Rotating before bounding: an Ising model with transverse fields on some sites on an open chain of three sites

Each site has a spin ½ with Pauli matrices X, Y, Z, and a string is a product of these. Enclose the lowest eigenvalue E₀ of
  H = Z₁Z₂ + Z₂Z₃ − X₁ − X₂

Bounds, including intermediate ones, are rounded outwards (lower ones down, upper ones up). Percentages come from the rounded numbers as printed.

A sum Σ aP of mutually anticommuting strings squares to Σ a², so it is at least −√(Σ a²). Splitting the terms into such groups,
  −X₁ + Z₁Z₂ ≥ −√(1 + 1) = −√2
  −X₂ + Z₂Z₃ ≥ −√(1 + 1) = −√2
and E₀ ≥ −2√2 ≥ −2.8285.

A unitary U = exp(iθG/2) keeps the spectrum but changes this bound, so G and θ can be chosen to improve it. A string P that anticommutes with G becomes U†PU = cP + i·sPG, where c = cos θ and s = sin θ. G = Z₁Y₂ with c = 0.6, s = −0.8 sends
  Z₁Z₂ → 0.6Z₁Z₂ − 0.8X₂, Z₂Z₃ → 0.6Z₂Z₃ − 0.8Z₁X₂Z₃, −X₁ → −0.6X₁ + 0.8Y₁Y₂, −X₂ → −0.6X₂ − 0.8Z₁Z₂
and gives H′ = −0.2Z₁Z₂ − 1.4X₂ + 0.6Z₂Z₃ − 0.8Z₁X₂Z₃ − 0.6X₁ + 0.8Y₁Y₂.

Grouping again,
  −0.6X₁ − 0.2Z₁Z₂ − 0.8Z₁X₂Z₃ ≥ −1.02
  −1.4X₂ + 0.8Y₁Y₂ + 0.6Z₂Z₃ ≥ −1.721
so E₀ ≥ −2.741.

For an upper bound, use the original H and take these blocks side by side (unnormalized, with Z = 1 on ↑):
  2|↑↑⟩ + |↑↓⟩ + 4|↓↑⟩ + |↓↓⟩ on sites 1 and 2, with ⟨X₁⟩ = ⟨Z₂⟩ = 9/11, ⟨X₂⟩ = 6/11, ⟨Z₁Z₂⟩ = −6/11
  |↓⟩ on site 3, with ⟨Z₃⟩ = −1
A term's mean is the product of its parts' means in the blocks. This gives ⟨H⟩ = −6/11 + (9/11)·(−1) − 9/11 − 6/11 = −30/11 ≤ −2.7272.

Hence −2.741 ≤ E₀ ≤ −2.7272, a gap of 0.51% of the trial energy's depth below the spectrum's mean (at 0). Numerically (uncertified) E₀ ≈ −2.7321, so the lower bound has 64% of the slack.